Ground-state bootstrap of coupled anharmonic modes

On the whole of ℝ², with ħ = 1, H = p_x² + 0.5p_y² + V and
  V = 0.5x² + 0.5x⁴ − 0.5y² + 0.1y⁴ − 0.1x³ − 2xy.
Bound the ground energy E₀ on both sides.

Bounds, including derived ones, are rounded outwards (lower ones down, upper ones up). Widths, growth factors and percentages come from the printed numbers.

The partial derivatives of V are
  V_x = 2x³ − 0.3x² + x − 2y
  V_y = 0.4y³ − 2x − y
Stationarity, ⟨[H, O]⟩ = 0, gives
  O = xp_x: ⟨p_x²⟩ = ⟨x⁴⟩ − 0.15⟨x³⟩ + 0.5⟨x²⟩ − ⟨xy⟩
  O = yp_y: ⟨p_y²⟩ = 0.4⟨y⁴⟩ − 2⟨xy⟩ − ⟨y²⟩
  O = p_x: 2⟨x³⟩ − 0.3⟨x²⟩ + ⟨x⟩ − 2⟨y⟩ = 0
  O = p_y: 0.4⟨y³⟩ − 2⟨x⟩ − ⟨y⟩ = 0
So E₀ = ⟨ε⟩, with ε = 1.5x⁴ + 0.3y⁴ − 0.25x³ + x² − 4xy − y².

Every state has ⟨O†O⟩ ≥ 0, and the ground state also has ⟨O†[H, O]⟩ ≥ 0, as O cannot lower its energy. For O = ∂_x + W, with a polynomial W, these are ⟨P⟩ ≥ 0 and ⟨N⟩ ≥ 0, where
  P = 0.5xV_x + W² − W_x, N = ½V_xx − 2WV_x + W_x² + 0.5W_y², and likewise in the other variables, with their own ⟨p²⟩ from above as the first term of P.

From below:
  O = ∂_x − 0.1 + 1.3x − 0.6y: P₁ = x⁴ − 0.15x³ + 2.19x² − 2.56xy + 0.36y² − 0.26x + 0.12y − 1.29
  O = ∂_y − 0.4 − 0.6x + 0.4y + 0.1y²: P₂ = 0.41y⁴ − 0.12xy² + 0.08y³ + 0.36x² − 2.48xy − 0.92y² + 0.48x − 0.52y − 0.24
  ε − P₁ − 0.5P₂ = 0.5x⁴ + 0.095y⁴ − 0.1x³ + 0.06xy² − 0.04y³ − 1.37x² − 0.2xy − 0.9y² + 0.02x + 0.14y + 1.41
This equals −2.3 + vᵀGv, where the positive pivots of G's Gaussian elimination show that it is a sum of squares:
  v = (y², x², y, x, 1), G = [0.095, 0, −0.02, 0.03, −0.473; 0, 0.5, 0, −0.05, −0.803; −0.02, 0, 0.046, −0.1, 0.07; 0.03, −0.05, −0.1, 0.236, 0.01; −0.473, −0.803, 0.07, 0.01, 3.71], pivots ≈ 0.095, 0.50, 0.042, 0.012, 0.030
Hence E₀ ≥ −2.3.

From above:
  O = ∂_x + 1.5x − 0.2y: N₃ = −6x⁴ + 0.8x³y + 0.9x³ − 0.12x²y + 6.4xy − 0.8y² − 0.3x + 2.77
  O = ∂_y − 0.2x + 0.7y: N₄ = 0.16xy³ − 0.56y⁴ − 0.8x² + 2.4xy + 2y² − 0.215
  −ε − 0.35N₃ − 0.65N₄ − 0.01V_x + 0.03V_y = 0.6x⁴ − 0.28x³y − 0.104xy³ + 0.064y⁴ − 0.085x³ + 0.042x²y + 0.012y³ − 0.477x² + 0.2xy − 0.02y² + 0.035x − 0.01y − 0.82975
This equals −1 + vᵀGv:
  v = (y², xy, x², y, x, 1), G = [0.064, −0.052, −0.058, 0.006, 0.005, −0.014; −0.052, 0.116, −0.14, −0.005, 0.014, 0.1; −0.058, −0.14, 0.6, 0.007, −0.0425, −0.25; 0.006, −0.005, 0.007, 0.008, 0, −0.005; 0.005, 0.014, −0.0425, 0, 0.023, 0.0175; −0.014, 0.1, −0.25, −0.005, 0.0175, 0.17025], pivots ≈ 0.064, 0.074, 0.073, 0.0054, 0.017, 0.039
Hence E₀ ≤ 1.

Give weight 1 to x and y and weight 2 to each momentum. Both conditions, for all O up to a total weight, and stationarity, for products of two such O, form a semidefinite program in the moments. Its least and greatest ⟨H⟩ bound E₀, and its duals are checked exactly. The width between the bounds is relative to the zero-point energy, E₀ − min V ≈ 3.08.

constraints | free moments | lower | upper | width | seconds
⟨V⟩ with position moments only | 14 | −3.7911 | none | — | 0.01
weight 2, without ⟨O†[H, O]⟩ ≥ 0 | 11 | −2.12 | none | — | 0.02
weight 2 (8 operators) | 17 | −2.12 | 0.80 | 0.95 | 0.03
weight 3 (16 operators) | 35 | −0.771 | 0.43 | 0.39 | 0.1
weight 4 (30 operators) | 52 | −0.7085 | −0.28 | 0.14 | 0.4
weight 5 (50 operators) | 85 | −0.707482 | −0.39 | 0.10 | 2
weight 6 (80 operators) | 115 | −0.70745903 | −0.680 | 0.0089 | 13
weight 7 (120 operators) | 167 | −0.70745874 | −0.7074545 | 1.4×10⁻⁶ | 81

Trial states give E₀ ≤ −0.656 (Hartree product) and E₀ ≤ −0.70745872 (44 oscillator states a variable). The bootstrap's upper bound passes the first at weight 6.

With constraints left out at weight 5, each bound's distance from the opposite end of the best interval, [−0.70745874, −0.70745872], grows by the factor in brackets:

restriction | lower | upper
no product of two momenta | −0.70808 (×27) | −0.32 (×1.2)
no O above weight 2 mixes variables | −0.70811 (×28) | −0.33 (×1.2)
⟨O†[H, O]⟩ ≥ 0 only to weight 4, stationarity kept | −0.7085 (×45) | −0.28 (×1.3)
⟨O†O⟩ only to weight 4 | −0.70759 (×5.6) | −0.39 (×1.0)
no O of weight 5 acts on x | −0.70758 (×5.2) | −0.39 (×1.0)

The same constraints bound other means. The further columns are uncertified.

mean of | certified at weight 5 | a loose optimum at weight 2, without ⟨O†[H, O]⟩ ≥ 0 | Hartree product state
x | [−0.9, 1.0] | 0.049 | 0.99
y | [−2.0, 2.1] | 0.020 | 2.05
x² | [1.04, 1.24] | 1.53 | 1.25
y² | [4.13, 4.38] | 5.00 | 4.44
xy | [1.77, 2.04] | 2.40 | 2.03
x⁴ | [1.99, 2.63] | 2.34 | 2.63
p_x² | [0.9412, 0.9505] | 0.67 | 0.97

The covariance of x and y is in [−0.4, 4.1], which leaves its sign open. A Gaussian with variances 0.25 and 0.24, centred at (1, 2.1), gives E₀ ≤ −0.6132, above the best upper bound by 3.1% of the zero-point energy. The harmonic approximation min V + ½Σω, with min V ≈ −3.791 and ω ≈ 2.17, 4.41, gives −0.501, which is provably too high.